The hyperfine ground state of an organic radical with 6 nuclei

A spin 1/2, S₁, has H = Σ A S₁·I (model values, MHz) with 1 × ¹⁴N (I = 1, A = 60), 2 × ¹H (I = 1/2, A = 40), 2 × ¹H (I = 1/2, A = 1) and 1 × ¹⁹F (I = 1/2, A = −24). Bound the lowest energy E₀.

Bounds are rounded outwards (lower ones down, upper ones up), term by term in the sums for δ. Errors come from the printed bounds.

E₀ is at least the sum of the minima of H's parts, and for spins a ≤ b a dot product lies between −a(b+1) and ab. Nucleus by nucleus, E₀ ≥ −60×(1/2)×(1 + 1) − 2×40×(1/2)×(1/2 + 1) − 2×1×(1/2)×(1/2 + 1) − 24×(1/2)×(1/2) = −127.5.

Call the groups' total spins S₂ to S₅. A star of bonds has no sign problem, so by Perron–Frobenius the ground state has each at its largest size, K = 1 for S₂, 2×1/2 = 1 for S₃, 2×1/2 = 1 for S₄ and 1/2 for S₅. Lieb–Mattis gives its total spin, S = |1 + 1 + 1 − 1/2 − 1/2| = 2. The collinear state gives E₀ ≤ −(1/2)×(60×1 + 40×1 + 1×1 + 24×1/2) = −56.5, and group by group E₀ ≥ −60×(1/2)×(1 + 1) − 40×(1/2)×(1 + 1) − 1×(1/2)×(1 + 1) − 24×(1/2)×(1/2) = −107.

Slice the couplings into nested layers, each with one coupling to a sum of spins S(…):
  20 S₁·S₂ ≥ −20×(1/2)×(1 + 1) = −20
  39 S₁·S(2,3) ≥ −39×(1/2)×(2 + 1) = −58.5
  S₁·S(2,3,4) ≥ −1×(1/2)×(3 + 1) = −2
  −24 S₁·S₅ ≥ −24×(1/2)×(1/2) = −6
So E₀ ≥ −86.5.

The negative couplings give at least −6, and the positive ones can be treated better. For spin 1/2 and A > 0 the ground state has every group up and the central spin down, mixed with single flip-flops. Its energy is −ΣAK/2 − δ, where the secular equation reads δ = Σ A²K/(2ΣAK + 2δ − A). Here 2ΣAK = 202 and A²K = 60²×1 = 3600, 40²×1 = 1600, 1²×1 = 1. The right side falls with δ, so upper and lower bounds alternate, starting from half the largest A:
  δ ≤ 30 gives δ ≥ 3600/202 + 1600/222 + 1/261 ≥ 17.82 + 7.2 + 0.003 = 25.023
  δ ≥ 25.023 gives δ ≤ 3600/192.046 + 1600/212.046 + 1/251.046 ≤ 18.75 + 7.55 + 0.004 = 26.304
  δ ≤ 26.304 gives δ ≥ 3600/194.608 + 1600/214.608 + 1/253.608 ≥ 18.498 + 7.455 + 0.003 = 25.956
  δ ≥ 25.956 gives δ ≤ 3600/193.912 + 1600/213.912 + 1/252.912 ≤ 18.566 + 7.48 + 0.004 = 26.05
So E₀ ≥ −6 − (202/4 + 26.05) = −82.55.

From above, couple spins of sizes a and b to c (a ⊗ b → c), step by step. In a coupled state Sᵢ acts as gᵢS(X) (projection theorem), with g = 1 at first. Joining X to Y adds the energy G times the product S(X)·S(Y), where G = Σ A gᵢgⱼ over the bonds between them:
  Align S(1,5) to 1: g = 1/2, inner bonds −24×0.25 = −6.
  Align S(2,3) to 2: g = 1/2.
  S(1,5) with S(2,3), 1 ⊗ 2 → 1: product (2 − 2 − 6)/2 = −3, G = 60×(1/2)×(1/2) + 40×(1/2)×(1/2) = 25, energy −75; g scales by (2 − 3)/2 = −1/2 and 3/2.
  S(1,2,3,5) with S₄, 1 ⊗ 1 → 2: product (6 − 2 − 2)/2 = 1, G = 1×(−1/4) = −0.25, energy −0.25.
So E₀ ≤ −6 − 75 − 0.25 = −81.25, with S = 2.

Diagonalizing 13 states certifies −82.357 ≤ E₀ ≤ −82.356 MHz. Measured from the upper end, and relative to the 25.856 that it gains below the collinear state, the errors are 175% for nuclei, 95.3% for groups, 16% for layers, 0.75% for δ and 4.3% for the coupled state. At total Sᶻ = 2, ⟨Sᶻ⟩ ≈ −0.248 for S₁, 0.700 for S₂, 0.809 for S₃, 1.000 for S₄ and −0.261 for S₅.